Sharing out the kinetic energy in H₅⁴⁺ as a piece of the triangular lattice

Nuclei 1–5, each of charge 1, are fixed in the xy plane at (0,0), (0,2), (1,1), (2,0) and (2,2), with x in units of 1.5 and y in units of 1.5√3. An electron in ℝ³, at distances r₁, …, r₅ from them, has H = −½Δ − 1/r₁ − … − 1/r₅ in atomic units. How well do fragments of fewer than 5 nuclei bound its ground energy E from below?

Bounds are rounded outwards (lower ones down, upper ones up). Gaps, and the percentages of them closed, come from the printed bounds.

The point group D₂h makes the sites within {1,2,4,5} equivalent. The distances are
site | to 1 | to 2 | to 3 | to 4 | to 5
1 | 0 | 5.20 | 3 | 3 | 6
3 | 3 | 3 | 0 | 3 | 3

If H is an average of Hamiltonians with charges on fewer sites, E is at least the average of their ground energies, since H's ground state is a trial state for each of these fragments. If each fragment's weight is shared among its images under D₂h, it's enough to match the total charges 4 on {1,2,4,5} and 1 on {3}. Single atoms do best with charge 5 each and the weights 4/5 and 1/5, which gives E ≥ −12.5. For more sites, a search with linear programs picks weights, and charges in steps of 0.5. Pairs are certified in spheroidal coordinates, larger fragments by Birman–Schwinger.

With nearest-neighbour pairs:
−½Δ − 2.5/r₁ − 2.5/r₃ (sites 3 apart) ≥ −3.983, weight 2/5
−½Δ − 2.5/r₁ − 2.5/r₄ (sites 3 apart) ≥ −3.983, weight 3/5
The charges add up: (2/5)(2.5) + (3/5)(5) = 4 on {1,2,4,5}; (2/5)(2.5) = 1 on {3}. So E ≥ −(2/5)(3.983) − (3/5)(3.983) ≥ −3.983.

With all pairs:
−½Δ − 2.5/r₁ − 2.5/r₃ (sites 3 apart) ≥ −3.983, weight 2/5
−½Δ − 2.5/r₁ − 2.5/r₅ (sites 6 apart) ≥ −3.542, weight 3/5
The charges add up: (2/5)(2.5) + (3/5)(5) = 4 on {1,2,4,5}; (2/5)(2.5) = 1 on {3}. So E ≥ −(2/5)(3.983) − (3/5)(3.542) ≥ −3.719.

With triples:
−½Δ − 1.5/r₁ − 1.5/r₂ − 1.5/r₄ (sites 5.20, 3, 6 apart) ≥ −1.991, weight 4/9
−½Δ − 1.5/r₁ − 1.5/r₃ − 1.5/r₅ (sites 3, 6, 3 apart) ≥ −2.151, weight 2/9
−½Δ − 2/r₁ − 2/r₃ − 2/r₅ ≥ −3.352, weight 1/3
The charges add up: (4/9)(4.5) + (2/9)(3) + (1/3)(4) = 4 on {1,2,4,5}; (2/9)(1.5) + (1/3)(2) = 1 on {3}. So E ≥ −(4/9)(1.991) − (2/9)(2.151) − (1/3)(3.352) ≥ −2.481.

With quadruples:
−½Δ − 1/r₁ − 1/r₂ − 1/r₃ − 1/r₄ (sites 5.20, 3, 3, 3, 6, 3 apart) ≥ −1.572, weight 1/4
−½Δ − 1.5/r₁ − 1.5/r₂ − 1.5/r₃ − 1.5/r₄ ≥ −2.692, weight 1/2
−½Δ − 1/r₁ − 1/r₂ − 1/r₄ − 1/r₅ (sites 5.20, 3, 6, 6, 3, 5.20 apart) ≥ −1.303, weight 1/4
The charges add up: (1/4)(3) + (1/2)(4.5) + (1/4)(4) = 4 on {1,2,4,5}; (1/4)(1) + (1/2)(1.5) = 1 on {3}. So E ≥ −(1/4)(1.572) − (1/2)(2.692) − (1/4)(1.303) ≥ −2.065.

All 5 nuclei together, with 17 Sturmian shells each, give −1.8681 ≤ E ≤ −1.8651 in 4.3 s. Gaps are measured from −1.8651.
fragments | site sets tried | lower | gap/(−E) | previous gap closed | added time
atoms | 2 | −12.5 | 570% | – | –
nearest-neighbour pairs | 2 | −3.983 | 114% | 80% | 0.1 s
all pairs | 4 | −3.719 | 99% | 12% | 0.2 s
triples | 4 | −2.481 | 33% | 67% | 12 s
quadruples | 2 | −2.065 | 11% | 68% | 11 s

By weight, the chosen pairs are 4.80 apart, against 4.04 over all 10 pairs. Searching again without one pair and its equivalents takes −3.719 to −4.834 for {1,3} and −3.758 for {1,5}. The pair bound lets each fragment choose its own state, with these uncertified moments:
state | ⟨−½Δ⟩ | ⟨1/r⟩ at 1,2,4,5 | ⟨1/r⟩ at 3
{1,3}, charges 2.5, 2.5 | 3.01 | 1.40 | 1.40
{1,5}, charges 2.5, 2.5 | 3.12 | 1.33 | –
all 5 | 0.49 | 0.363 | 0.909
On average they pay 3.08 of kinetic energy for 6.80 of attraction, where the real state pays 0.49 for 2.4.

The nuclei repel by at least 2.718, so the −2.481 from triples, unlike the atoms' bound, puts this geometry above −0.5, the energy of hydrogen and 4 distant bare nuclei.